Ground-state bootstrap of a circuit of five Josephson junctions on three islands

Superconducting islands 1, 2 and 3 and the ground, 0, are joined by the junctions 1–0, 1–2 (flux phase π), 2–0, 2–3 and 3–0. A junction of the default area, 1, has capacitance C and Josephson energy 10, in units of e²/2C. A further capacitance C joins each of 1–0, 2–0 and 3–0. H = 4nᵀc⁻¹n + V, where c is the capacitance matrix in units of C, nⱼ = −i ∂/∂φⱼ counts Cooper pairs, with no cut-off, and
  V = −10 cos φ₁ − 10 cos φ₂ − 10 cos φ₃ + 10 cos(φ₁ − φ₂) − 10 cos(φ₂ − φ₃).
Bound the ground energy E₀ on both sides.

Bounds, including derived ones, are rounded outwards (lower ones down, upper ones up). Gaps and growth factors come from the printed numbers.

Here c = [3, −1, 0; −1, 4, −1; 0, −1, 3], so the charging energy is (22n₁² + 12n₁n₂ + 4n₁n₃ + 18n₂² + 12n₂n₃ + 22n₃²)/15. The ground state is invariant under (φ₁, φ₂, φ₃) → (−φ₁, −φ₂, −φ₃). For an angle θ, write i[H, θ] = 2κm with [θ, m] = i, and V′ = i[m, V]. The stationarity of m sin tθ is the recursion 2κt⟨m cos tθ m⟩ = ⟨V′ sin tθ⟩ − ½κt³⟨cos tθ⟩. For instance, at t = 1:
  θ = φ₁: κ = 22/15, m = (11n₁ + 3n₂ + n₃)/11, V′ = (110 sin φ₁ + 30 sin φ₂ + 10 sin φ₃ − 80 sin(φ₁ − φ₂) + 20 sin(φ₂ − φ₃))/11
    ⟨m cos θ m⟩ = (825 − 121⟨cos φ₁⟩ − 600⟨cos φ₂⟩ − 825⟨cos 2φ₁⟩ − 225⟨cos(φ₁ + φ₂)⟩ − 75⟨cos(φ₁ + φ₃)⟩ + 75⟨cos(φ₁ − φ₃)⟩ + 225⟨cos(φ₁ − φ₂)⟩ + 600⟨cos(2φ₁ − φ₂)⟩ − 150⟨cos(φ₁ + φ₂ − φ₃)⟩ + 150⟨cos(φ₁ − φ₂ + φ₃)⟩)/484
  θ = φ₁ − φ₂: κ = 28/15, m = (4n₁ − 3n₂ − n₃)/7, V′ = (40 sin φ₁ − 30 sin φ₂ − 10 sin φ₃ − 70 sin(φ₁ − φ₂) − 20 sin(φ₂ − φ₃))/7
    ⟨m cos θ m⟩ = (−525 + 225⟨cos φ₁⟩ + 300⟨cos φ₂⟩ + 150⟨cos(φ₁ − φ₃)⟩ − 98⟨cos(φ₁ − φ₂)⟩ − 300⟨cos(2φ₁ − φ₂)⟩ + 75⟨cos(φ₁ − φ₂ + φ₃)⟩ − 75⟨cos(φ₁ − φ₂ − φ₃)⟩ − 225⟨cos(φ₁ − 2φ₂)⟩ + 525⟨cos(2φ₁ − 2φ₂)⟩ − 150⟨cos(φ₁ − 2φ₂ + φ₃)⟩)/392

For a real periodic F, H is the local energy ε = (H exp F)/exp F plus a positive form in the operators ∂ⱼ − ∂ⱼF. Take
  F = 1.3 cos φ₁ + 1.6 cos φ₂ + 1.4 cos φ₃ − 1.3 cos(φ₁ − φ₂) + 1.2 cos(φ₂ − φ₃)
  ∂₁F = −1.3 sin φ₁ + 1.3 sin(φ₁ − φ₂)
  ∂₂F = −1.6 sin φ₂ − 1.3 sin(φ₁ − φ₂) − 1.2 sin(φ₂ − φ₃)
  ∂₃F = −1.4 sin φ₃ + 1.2 sin(φ₂ − φ₃)
  ε = (−10701 − 9644 cos φ₁ − 12104 cos φ₂ − 14224 cos φ₃ + 1859 cos 2φ₁ + 1248 cos(φ₁ + φ₂) + 364 cos(φ₁ + φ₃) + 884 cos(φ₁ − φ₃) + 10112 cos(φ₁ − φ₂) + 2304 cos 2φ₂ + 1344 cos(φ₂ + φ₃) − 12984 cos(φ₂ − φ₃) + 2156 cos 2φ₃ − 2704 cos(2φ₁ − φ₂) + 624 cos(φ₁ + φ₂ − φ₃) + 104 cos(φ₁ − φ₂ + φ₃) − 728 cos(φ₁ − φ₂ − φ₃) − 2496 cos(φ₁ − 2φ₂) + 2304 cos(2φ₂ − φ₃) + 2688 cos(φ₂ − 2φ₃) + 2366 cos(2φ₁ − 2φ₂) − 1248 cos(φ₁ − 2φ₂ + φ₃) + 2016 cos(2φ₂ − 2φ₃))/1500
A sum of squares proves ε ≥ −26.7, so E₀ ≥ −26.7.

At level L, an operator O combines products of up to L of V's exponentials, and of up to L − 1 with one nⱼ. Every state has ⟨O†O⟩ ≥ 0, and the ground state is stationary and has ⟨O†[H, O]⟩ ≥ 0 too. The least and greatest ⟨H⟩ that they allow bound E₀, by exactly checked semidefinite duals. The gap is from the lower bound to the best trial energy, relative to the zero-point energy, E₀ − min V ≈ 7.97.

L | operators | lower, from ⟨O†O⟩ alone | lower | upper | gap | seconds
1 | 14 | −26.68 | −26.29 | none | 0.12 | 0.07
2 | 78 | −25.418 | −25.347 | −23.88 | 0.0015 | 12

Trial states give E₀ ≤ −24.36 (a product state) and E₀ ≤ −25.335 (all |nⱼ| ≤ 9). With constraints left out at level 2:

restriction | lower | distance from the best trial energy grows by
no exponential multiplies an nⱼ | −25.48 | ×12
no new operator uses φ₂ − φ₃ | −25.355 | ×1.7
no new operator uses φ₃ | −25.355 | ×1.7

The constraints bound other means too. The last two columns are uncertified.

mean of | certified at level 2, with ⟨H⟩ ≤ the trial energy | an optimum of ⟨O†O⟩ ≥ 0 at level 1 | product state
cos φ₁ | [0.245, 0.343] | 0.32 | 0.35
cos(φ₁ − φ₂) | [−0.20, −0.09] | −0.25 | −0.093
cos φ₂ | [0.749, 0.765] | 0.72 | 0.76
cos(φ₂ − φ₃) | [0.8346, 0.8391] | 0.83 | 0.78

O = −sin φ₁ + 0.4 sin φ₂ + 0.3 sin φ₃ − 0.7 sin(φ₁ − φ₂) + 0.2 sin(φ₂ − φ₃) has zero mean, ⟨O[H, O]⟩ ≤ 1.445 and ⟨O²⟩ ≥ 2.558, so E₁ − E₀ ≤ 0.565 (diagonalization gives 0.435). With a flux phase of π on junction 2–3 instead, level 2 and a trial state put E₀ in [−22.3331, −22.3286], higher by at least 3.00. The harmonic approximation min V + ½Σω, with min V ≈ −33.302 and ω ≈ 4.12, 5.72, 7.34, gives −24.712, which is provably too high.